How strongly is ⁹Be–⁴He bound?

Let ρ = r/(4.7 Å) > 0 be the scaled separation in ⁹Be–⁴He, and u = 1/ρ. At rotational quantum number J, in cm⁻¹,

H = −B d²/dρ² + BJ(J + 1)u² + V, B = 0.2753, V = −3.03u⁶ − 12.56u⁸ + 8.3u¹⁰ + 2.05u¹².

B belongs to the reduced mass 2.772 daltons. V was fitted to counterpoise-corrected CCSD(T) energies in a diffuse triple-zeta basis from 4.1 to 8.8 Å (rms error 0.8% of the depth), so its coefficients are not the true long-range constants. The rounded numbers define H, whose continuum starts at 0.

Bound the lowest energy E at J = 0, and find the highest J at which H has a negative eigenvalue. All claims are about this model, not about experiment.

Bounds, including the tabulated min U and any figure marked "at least" or "at most", are rounded outwards (lower ones down, upper ones up). The percentages below come from the printed numbers.

V is lowest at u = 1.0360 (r = 4.537 Å), so E ≥ −5.459. The harmonic quantum there is 15.97. For any W(u), H = B(−d/dρ + W)(d/dρ + W) + U at J = 0, with U = V − 0.2753(W² + u² dW/du), so E ≥ min U. The wall 2.05u¹² keeps U bounded below only if W has degree at most 6, with a top coefficient of at most 2.73 in size. With a constant and one power, the bounds and their slack (the distance to the best upper bound below, −0.51312) are:

W | min U | slack/zero-point energy (4.95)
3.9 − 4u | −4.3 | 77%
3.4 − 4u² | −3.3 | 56%
2.9 − 4u³ | −2.4 | 38%
2.4 − 4u⁴ | −1.6 | 22%
1.88 − 4u⁵ | −0.99 | 9.6%
1.6 − 2.72u⁶ | −1.42 | 18%

The best of these has U ≈ −0.9730 + 4.1405u⁵ + 2.4760u⁶ − 12.5600u⁸ + 3.8952u¹⁰ + 2.0500u¹², with minima −0.973 at u = 0 and −0.982 at u = 1.02. Each row below adds the power for which the search found the highest bound (the time is for its last solution alone):

added | W | min U | slack | time
u⁴ | 1.203 + 4.854u⁴ − 8.646u⁵ | −0.547 | 0.68% | 500 ms
u⁶ | 1.294 + 2.439u⁴ − 4.351u⁵ − 2.0037u⁶ | −0.5213 | 0.17% | 400 ms
u³ | 1.36766 − 1.5038u³ + 5.7234u⁴ − 6.8371u⁵ − 1.3757u⁶ | −0.5150 | 0.038% | 200 ms
u | 1.30979 + 0.30745u − 3.49285u³ + 9.48402u⁴ − 9.575119u⁵ − 0.65857u⁶ | −0.51330 | 0.0036% | 200 ms

From above, ρ^17 exp(−12.6ρ) has ⟨uⁿ⟩ = 25.2ⁿ(34 − n)!/34!. Its kinetic energy is 1.324 and ⟨V⟩ = −0.801 − 2.790 + 1.801 + 0.512, so E ≤ 0.05, which does not yet prove binding. With the same exponential, Ritz's method gives −0.35 with ρ^16 to ρ^19, −0.473 with ρ^14 to ρ^23, −0.51278 with ρ^13 to ρ^42 and −0.51312 with ρ^13 to ρ^72. The dissociation energy of ⁹Be–⁴He thus lies in [0.51312, 0.51330] cm⁻¹, at least 9.3% of the well's depth. The harmonic level, min V plus half the quantum or 2.526, is too high by at least 3.0.

Rotation unbinds the pair once 0.2753J(J + 1) + U/u² ≥ 0 everywhere. With W = 0, V/u² ≥ −5.25, which rules out J ≥ 4. With W = 1.86u − 4.3u⁵,

U/u² ≈ −1.464 + 7.293u⁴ − 12.560u⁶ + 3.210u⁸ + 2.050u¹⁰ ≥ −1.473,

and 0.2753·2·3 = 1.6518 rules out J ≥ 2. At J = 1, 60 powers of ρ give an energy of at most −0.206. So the last bound rotational level of ⁹Be–⁴He has J = 1.

Gaps and ratios use the printed bounds unless stated. Intermediate decimals and uncertified values are each rounded from full precision, but the harmonic level uses the printed min V and quantum. The final lower bound is that of the W with 6 adjustable terms.